Weighted Anderson clusters for a spin-½ Heisenberg strip with four sites, one square and four heptagons per cell

Each cell n ∈ ℤ has spins aₙ, bₙ, cₙ and dₙ of length ½ (ħ = 1), and

H = Σₙ [aₙ·dₙ + cₙ·bₙ₊₁ + 0.75 (aₙ·aₙ₊₁ + bₙ·bₙ₊₁ + bₙ·aₙ₊₁) + dₙ·cₙ₊₁].

Bound the ground-state energy per cell, e, by sharing each coupling among its copies in a finite cluster, equally and then optimally.

Gaps come from the printed, rounded bounds.

If the translates of K add up to H, then e is at least K's lowest level. All bounds are verified and rounded outwards. On the consecutive sites a₁, b₁, c₁, d₁, a₂, b₂, c₂ (written a₁…c₂), equal shares give

K = a₁·d₁ + c₁·b₂ + (3/4) (a₁·a₂ + b₁·b₂ + b₁·a₂) + d₁·c₂.

The sectors of K begin at −2.529 for total spin ½ (14 multiplets), −1.742 for 3/2 (14), −0.340 for 5/2 (6) and 1.3125 for 7/2 (1). So e ≥ −2.529.

On a₁…a₃, equal shares give

K = (1/2) (a₁·d₁ + a₂·d₂) + c₁·b₂ + (3/8) (a₁·a₂ + a₂·a₃ + b₁·a₂ + b₂·a₃) + (3/4) b₁·b₂ + d₁·c₂.

The sectors of K begin at −2.198 for total spin ½ (42 multiplets), −2.343 for 3/2 (48), −1.398 for 5/2 (27), −0.197 for 7/2 (8) and 1.3125 for 9/2 (1). So e ≥ −2.343.

The lowest multiplet has ⟨a₁·d₁⟩ = −0.22 and ⟨a₂·d₂⟩ = −0.47; ⟨a₁·a₂⟩ = −0.324 and ⟨a₂·a₃⟩ = −0.349; ⟨b₁·a₂⟩ = −0.30 and ⟨b₂·a₃⟩ = −0.22. To first order, moving part of a positive coupling to a copy with a higher mean raises the level. Optimizing and rounding gives

K = 0.8 a₁·d₁ + 0.2 a₂·d₂ + c₁·b₂ + 0.4 a₁·a₂ + 0.35 a₂·a₃ + 0.75 b₁·b₂ + 0.2 b₁·a₂ + 0.55 b₂·a₃ + d₁·c₂.

The sectors of K begin at −2.218 for total spin ½, −2.3014 for 3/2, −1.663 for 5/2, −0.269 for 7/2 and 1.3125 for 9/2. So e ≥ −2.302. This cluster's −2.301 in the table below uses the shares before rounding.

Matrix-product states of bond dimension χ give e ≤ −1.332 (χ = 2), −1.628 (χ = 4), −1.780 (χ = 8), −1.839 (χ = 16), −1.864 (χ = 32) and −1.868 (χ = 48). For 12 of the 26 clusters tried, picked by their results, the table has the lower bound with equal shares, that level's total spin, and the bound with optimized shares. A gap is the distance to −1.868 as a fraction of |e| ≈ 1.868.

cluster | spins | states | equal shares | total spin | gap | optimized | gap | time
a₁…c₂ | 7 | 128 | −2.529 | ½ | 35% | −2.529 | 35% | 0.02 s
d₁…c₃ | 8 | 256 | −2.438 | 0 | 31% | −2.438 | 31% | 0.01 s
a₁…a₃ | 9 | 512 | −2.343 | 3/2 | 25% | −2.301 | 23% | 0.07 s
a₁…b₃ | 10 | 1024 | −2.088 | 1 | 12% | −2.064 | 10% | 0.09 s
b₁…c₃ | 10 | 1024 | −2.237 | 1 | 20% | −2.229 | 19% | 0.09 s
c₁…d₃ | 10 | 1024 | −2.296 | 0 | 23% | −2.281 | 22% | 0.06 s
d₁…a₄ | 10 | 1024 | −2.237 | 1 | 20% | −2.229 | 19% | 0.07 s
a₁…c₃ | 11 | 2048 | −2.177 | ½ | 17% | −2.050 | 9.7% | 0.2 s
d₁…b₄ | 11 | 2048 | −2.177 | ½ | 17% | −2.050 | 9.7% | 0.2 s
d₁…c₄ | 12 | 4096 | −2.225 | 0 | 19% | −2.044 | 9.4% | 0.3 s
a₁…a₄ | 13 | 8192 | −2.147 | ½ | 15% | −2.016 | 7.9% | 0.7 s
a₁…b₄ | 14 | 16384 | −2.049 | 1 | 9.7% | −1.970 | 5.5% | 2 s

So −1.970 ≤ e ≤ −1.868. The lower bound comes from the row a₁…b₄, by a separate certificate that is not printed. Optimized, d₁…c₄ already beats the −2.049 of 14 spins with equal shares. On d₁…b₄ optimizing gains 0.127. With the rest kept equal, reweighting aₙ·dₙ, cₙ·bₙ₊₁ and dₙ·cₙ₊₁ alone recovers 83% of the unrounded gain; aₙ·aₙ₊₁, bₙ·bₙ₊₁ and bₙ·aₙ₊₁ alone, 40% (separate gains need not add up).

On a₁…b₄, the rounded shares below, listed from left to right, prove e ≥ −1.971. This cluster's −1.970 in the table above uses the shares before rounding. At the optimum, some state of the lowest level gives all copies of a term one mean. The means are uncertified.

term | copies' means at equal shares | new shares | common mean at the optimum | trial state
aₙ·dₙ | −0.36, −0.28, −0.61 | 0.3, 0.59, 0.11 | −0.434 | −0.484
cₙ·bₙ₊₁ | −0.61, −0.28, −0.36 | 0.11, 0.59, 0.3 | −0.434 | −0.484
aₙ·aₙ₊₁ | −0.34, −0.15, −0.24 | 0.29, 0.36, 0.1 | −0.264 | −0.225
bₙ·bₙ₊₁ | −0.24, −0.15, −0.34 | 0.1, 0.36, 0.29 | −0.264 | −0.225
bₙ·aₙ₊₁ | −0.45, −0.20, −0.45 | 0.29, 0.17, 0.29 | −0.323 | −0.208
dₙ·cₙ₊₁ | −0.57, −0.57 | 0.5, 0.5 | −0.464 | −0.407

Periodic rings have the uncertified energies per cell −2.0019 for 3 cells (below [−1.970, −1.868]) and −1.7770 for 4 (above).

With coupling J on aₙ·dₙ, cₙ·bₙ₊₁ and dₙ·cₙ₊₁, the cluster a₁…a₃ has these rounded best shares. The upper bounds use χ ≤ 16.

J | equal-share bound | shares of aₙ·dₙ | aₙ·aₙ₊₁ | bₙ·aₙ₊₁ | e ≥ | e ≤
0.25 | −1.289 | 0.15, 0.1 | 0.4, 0.35 | 0.45, 0.3 | −1.287 | −1.068
0.5 | −1.594 | 0.35, 0.15 | 0.4, 0.35 | 0.35, 0.4 | −1.590 | −1.295
1.5 | −3.193 | 1.2, 0.3 | 0.4, 0.35 | 0.1, 0.65 | −3.088 | −2.572
2 | −4.091 | 1.75, 0.25 | 0.5, 0.25 | 0, 0.75 | −3.916 | −3.341